Extinction rate of two strains with mutation

Each site of an infinite chain is empty (0) or holds a particle (of strain A or B). Strings of adjacent sites change as follows:
A → 0 at rate 1
B → 0 at rate 1.5
A → B at rate 1.5
B → A at rate 0.5
A0 → AA and 0A → AA at rate 0.5 each
B0 → BB and 0B → BB at rate 0.5 each
Bound the gap α above the empty state: the supremum of the rates at which the mean particle number decays exponentially from every finite start.

Bounds are rounded outwards (lower ones down, upper ones up). Percentages come from the printed bounds.

Let [w] count the occurrences of a pattern w, with * for any site, and let a prime denote the expected rate of change. Empty sites can be eliminated, as in [A0] = [A] − [AA] − [AB]. Then
[A]′ = −1.5[A] + 0.5[B] − [AA] − 0.5[AB] − 0.5[BA]
[B]′ = 1.5[A] − [B] − 0.5[AB] − 0.5[BA] − [BB]
[AA]′ = [A] − 6[AA] + [A*A] − [AAA] − [ABA]
[AB]′ = 1.5[AA] − 4.5[AB] + 0.5[BB] + [A*B] − [AAB] − [ABB]
[BA]′ = 1.5[AA] − 4.5[BA] + 0.5[BB] + [B*A] − [BAA] − [BBA]
[BB]′ = [B] + [AB] + [BA] − 5[BB] + [B*B] − [BAB] − [BBB]

Lower bounds. These equations need not close. It is enough to find a combination F, at least a multiple of the particle number, with F′ ≤ −γF in every finite configuration; then α ≥ γ.
- F = 30[A] + 23[B] has F′ = −10.5[A] − 8[B] − 30[AA] − 26.5[AB] − 26.5[BA] − 23[BB]. On the configurations A, B, AA, AB, BA, BB, −F′/F is 0.35, 0.35, 0.85, 0.85, 0.85, 0.85. In general −F′ − 0.34F = 0.3[A] + 0.18[B] + 30[AA] + 26.5[AB] + 26.5[BA] + 23[BB] ≥ 0, so α ≥ 0.34.
- F = 20[A] + 16[B] − 7[AA] − 6[AB] − 6[BA] − 5[BB] = 13[A] + 11[B] + 6[0A] + 5[0B] + [A0] has F′ = −13[A] − 11[B] + 4[AA] + 4[AB] + 4[BA] + 3[BB] − 7[A*A] − 6[A*B] + 7[AAA] + 6[AAB] + 7[ABA] + 6[ABB] − 6[B*A] − 5[B*B] + 6[BAA] + 5[BAB] + 6[BBA] + 5[BBB]. On the configurations A, B, AA, AB, BA, BB, −F′/F is 0.65, 0.69, 0.67, 0.67, 0.67, 0.70. In general −F′ − 0.65F = 0.4[B] + 0.1[0B] + 0.55[AA] + 0.1[B0] + 0.45[BB] + 7[A0A] + 6[A0B] + 6[B0A] + 5[B0B] ≥ 0, so α ≥ 0.65.

Upper bounds. Ending the process once its particles span more than 2 sites only speeds the decay. The shapes A, B, AA, AB, BA, BB then have the generator G = [[−3.5,1.5,1,0,0,0], [0.5,−3,0,0,0,1], [2,0,−6,1.5,1.5,0], [1.5,1,0.5,−5.5,0,1.5], [1.5,1,0.5,0,−5.5,1.5], [0,3,0,0.5,0.5,−5]]. The vector f = (31, 25, 32, 30, 30, 28) has −Gf = (39, 31.5, 40, 35.5, 35.5, 35) ≤ 1.26f, so α ≤ 1.26. Widths 1, 2, 3, 5, 7 with f optimized give 2.35, 1.26, 0.921, 0.743, 0.7080 (the last in 2 s).

An F with F′ ≥ −γF likewise gives α ≤ γ. Linear programs over the patterns up to each length, verified in integers, give:
length | α ≥ | α ≤ | seconds
1 | 0.348 | 1.35 | 0.2
2 | 0.681 | 0.874 | 0.2
3 | 0.696 | 0.766 | 0.3
4 | 0.6986 | 0.727 | 0.8
5 | 0.6989 | 0.711 | 9

So 0.6989 ≤ α ≤ 0.7080, a width of 1.3% of the upper bound. Counts of single sites reach 49% of the upper bound.